Order of two Bloch levels at M in a tetragonal lattice with space group P4cc

A particle in the infinite continuum has H = −∇² + V, with

V = −0.8 C₁ + 0.6 C₂ + 0.3 C₃ − 0.5 C₄
C₁ = cos x + cos y
C₂ = cos x cos y
C₃ = cos x sin 2z + cos y sin 2z
C₄ = sin 2x sin y cos z − sin x sin 2y cos z

The coordinates are the phases bᵢ·r of the cell's reciprocal basis, so ∇² = ∂x² + ∂y² + 0.75∂z², with energies in units of ħ²b₁²/2m. Reciprocal vectors G = (h, j, l) have integer entries, and |G|² = h² + j² + 0.75l².

At Bloch vector k = (1/2, 1/2, 0), sector A is even under (x, y, z) → (x, −y, z + π), and odd under (−x, y, z + π). Sector B is even under (−y, −x, z + π), and odd under (x, −y, z + π). Bound their lowest levels, E_A and E_B, and Δ = E_B − E_A.

Bounds are rounded outwards (lower ones down, upper ones up), and each term in a sum's upper bound is rounded up. Percentages and bounds on Δ come from the printed numbers.

Term by term V ≥ −(0.8×2 + 0.6×1 + 0.3×2 + 0.5×2) = −3.8, and subdividing the cell proves V ≥ v = −1.61.

Sector A has symmetrized waves of kinetic energy 0.5, 1.25, 1.25, …, of which 13 are needed.

function | kinetic energy t | mean square
f₁ = sin(x/2) cos(y/2) | 0.5 | 1/4
f₂ = sin(3x/2) cos(y/2) | 2.5 | 1/4
f₃ = sin(x/2) cos(3y/2) | 2.5 | 1/4
f₄ = cos(3x/2) sin(y/2) cos z | 3.25 | 1/8
f₅ = cos(x/2) sin(3y/2) cos z | 3.25 | 1/8
f₆ = sin(3x/2) cos(3y/2) | 4.5 | 1/4
f₇ = cos(3x/2) sin(3y/2) cos z | 5.25 | 1/8
f₈ = sin(3x/2) cos(y/2) sin 2z | 5.5 | 1/8
f₉ = sin(x/2) cos(3y/2) sin 2z | 5.5 | 1/8
f₁₀ = cos(5x/2) sin(y/2) cos z | 7.25 | 1/8
f₁₁ = cos(x/2) sin(5y/2) cos z | 7.25 | 1/8
f₁₂ = cos(5x/2) sin(3y/2) cos z | 9.25 | 1/8
f₁₃ = cos(3x/2) sin(5y/2) cos z | 9.25 | 1/8

C₁f₁ = (1/2) f₂ + (1/2) f₃
C₂f₁ = −(1/4) f₁ + (1/4) f₂ − (1/4) f₃ + (1/4) f₆
C₃f₁ = (1/2) f₈ + (1/2) f₉
C₄f₁ = (1/4) f₄ − (1/4) f₅ + (1/2) f₇ − (1/4) f₁₀ − (1/4) f₁₁ − (1/4) f₁₂ + (1/4) f₁₃
Vf₁ = −0.15 f₁ − 0.25 f₂ − 0.55 f₃ − 0.125 f₄ + 0.125 f₅ + 0.15 f₆ − 0.25 f₇ + 0.15 f₈ + 0.15 f₉ + 0.125 f₁₀ + 0.125 f₁₁ + 0.125 f₁₂ − 0.125 f₁₃

So f₁ has energy θ = 0.5 − 0.15 = 0.35, and squared couplings (after normalization) w₂ = 0.25² = 0.0625, w₃ = 0.55² = 0.3025, w₄ = 0.125²/2 = 0.0078125, w₅ = 0.125²/2 = 0.0078125, w₆ = 0.15² = 0.0225, w₇ = 0.25²/2 = 0.03125, w₈ = 0.15²/2 = 0.01125, w₉ = 0.15²/2 = 0.01125, w₁₀ = 0.125²/2 = 0.0078125, w₁₁ = 0.125²/2 = 0.0078125, w₁₂ = 0.125²/2 = 0.0078125 and w₁₃ = 0.125²/2 = 0.0078125. W = V − v is nonnegative with mean 1.46 in f₁, so Cauchy–Schwarz gives W ≥ |Wf₁⟩⟨Wf₁|/⟨f₁, Wf₁⟩ (Aronszajn). This rank-one term lifts the lowest level of −∇² + v from −1.11 to at least E, for any E between that and the next level, −0.36, at which Σ w/(t + v − E) ≤ 1.46²/(E + 1.11) − 1.46. At E = −0.37 the left side is 0.365/1.26 + 0.015625/2.01 + 0.0225/3.26 + 0.03125/4.01 + 0.0225/4.26 + 0.015625/6.01 + 0.015625/8.01 ≤ 0.290 + 0.008 + 0.007 + 0.008 + 0.006 + 0.003 + 0.002 = 0.324 and the right is at least 1.42, so E_A ≥ −0.37. V averages 0.4 in f₃, so f₁ + u f₃ has energy (0.35 − 1.1 u + 2.9 u²)/(1 + u²), and u = 0.21 gives E_A ≤ 0.24.

Sector B starts at t = 0.5, 2.5, 3.25, …, of which eight are needed.

function | t | mean square
g₁ = sin(x/2) sin(y/2) | 0.5 | 1/4
g₂ = sin(3x/2) sin(y/2) + sin(x/2) sin(3y/2) | 2.5 | 1/2
g₃ = cos(3x/2) cos(y/2) cos z − cos(x/2) cos(3y/2) cos z | 3.25 | 1/4
g₄ = sin(x/2) sin(y/2) sin 2z | 3.5 | 1/8
g₅ = sin(3x/2) sin(3y/2) | 4.5 | 1/4
g₆ = sin(3x/2) sin(y/2) sin 2z + sin(x/2) sin(3y/2) sin 2z | 5.5 | 1/4
g₇ = cos(5x/2) cos(y/2) cos z − cos(x/2) cos(5y/2) cos z | 7.25 | 1/4
g₈ = cos(5x/2) cos(3y/2) cos z − cos(3x/2) cos(5y/2) cos z | 9.25 | 1/4

C₁g₁ = −g₁ + (1/2) g₂
C₂g₁ = (1/4) g₁ − (1/4) g₂ + (1/4) g₅
C₃g₁ = −g₄ + (1/2) g₆
C₄g₁ = (1/4) g₃ − (1/4) g₇ + (1/4) g₈
Vg₁ = 0.95 g₁ − 0.55 g₂ − 0.125 g₃ − 0.3 g₄ + 0.15 g₅ + 0.15 g₆ + 0.125 g₇ − 0.125 g₈

Here θ = 0.5 + 0.95 = 1.45, and w₂ = 0.55²×2 = 0.605, w₃ = 0.125² = 0.015625, w₄ = 0.3²/2 = 0.045, w₅ = 0.15² = 0.0225, w₆ = 0.15² = 0.0225, w₇ = 0.125² = 0.015625 and w₈ = 0.125² = 0.015625. Now W has mean 2.56, and E = 0.48 lies between −1.11 and 0.89. The sum is 0.605/0.41 + 0.015625/1.16 + 0.045/1.41 + 0.0225/2.41 + 0.0225/3.41 + 0.015625/5.16 + 0.015625/7.16 ≤ 1.476 + 0.014 + 0.032 + 0.010 + 0.007 + 0.004 + 0.003 = 1.546, against 2.56²/1.59 − 2.56 ≥ 1.561, so E_B ≥ 0.48. V averages 0.55 in g₂, so g₁ + u g₂ has energy (1.45 − 2.2 u + 6.1 u²)/(1 + 2 u²), and u = 0.29 gives E_B ≤ 1.14.

So far 0.24 ≤ Δ ≤ 1.51, which already puts A lower. Now let P project on a sector's n functions of least kinetic energy, listed above or not. Ritz's upper bound ignores the rest. Schur's lower bound keeps the couplings to them, but lowers V to −1.61 among them. Aronszajn's lowers W = V + 1.61 ≥ 0 to WP(PWP)⁻¹PW, and also bounds the second level, which Temple's inequality needs.

sector | n | Ritz (upper) | Schur | Aronszajn | Temple | (upper − best lower)/splitting | time
A | 1 | 0.35 | −0.37 | −0.37 | no bound | 80% | 4 ms
A | 3 | 0.35 | −0.07 | 0.00 | −1.13 | 39% | 4 ms
A | 9 | 0.207 | 0.184 | 0.184 | 0.063 | 2.6% | 5 ms
A | 20 | 0.1946 | 0.1884 | 0.1886 | 0.1375 | 0.67% | 7 ms
A | 44 | 0.18982 | 0.18965 | 0.18965 | 0.18687 | 0.019% | 16 ms
A | 107 | 0.1896757 | 0.1896725 | 0.1896725 | 0.1895860 | 0.00036% | 39 ms
B | 1 | 1.45 | 0.32 | 0.48 | −3.23 | 108% | 5 ms
B | 4 | 1.114 | 1.063 | 1.064 | 0.948 | 5.6% | 5 ms
B | 9 | 1.105 | 1.083 | 1.084 | 1.041 | 2.3% | 5 ms
B | 21 | 1.09094 | 1.09035 | 1.09036 | 1.08658 | 0.064% | 7 ms
B | 49 | 1.0904358 | 1.0904305 | 1.0904305 | 1.0903666 | 0.00059% | 11 ms

Hence 0.9007548 ≤ Δ ≤ 0.9007633, and A is lower. Among all the levels at this k (uncertified), E_A is shared by bands 2 and 3 and E_B is band 10.

First-order perturbation theory gives Δ = 1.1. Second order gives 0.35 − 0.365/2 − 0.015625/2.75 − 0.0225/4 − 0.03125/4.75 − 0.0225/5 − 0.015625/6.75 − 0.015625/8.75 ≈ 0.141 for A, which is provably too low, by about 5.4% of |Δ|. For B it gives 1.45 − 0.605/2 − 0.015625/2.75 − 0.045/3 − 0.0225/4 − 0.0225/5 − 0.015625/6.75 − 0.015625/8.75 ≈ 1.113, which is provably too high, by about 2.5% of |Δ|.

Against E_B ≈ 1.09043, at n = 9 the Ritz value, 1.10464, is 0.01421 too high and the Schur bound, 1.08385, is 0.00658 too low. The omitted part of the state has mean kinetic energy 7.2 and mean potential 0.3 (uncertified), where the bound assumes −1.61. Giving every omitted function the least of their kinetic energies, 6.5, makes the Schur bound 1.07974, which multiplies its error by 1.6. Using the floor −3.8 instead makes the Schur bound 1.05970, which multiplies its error by 4.7.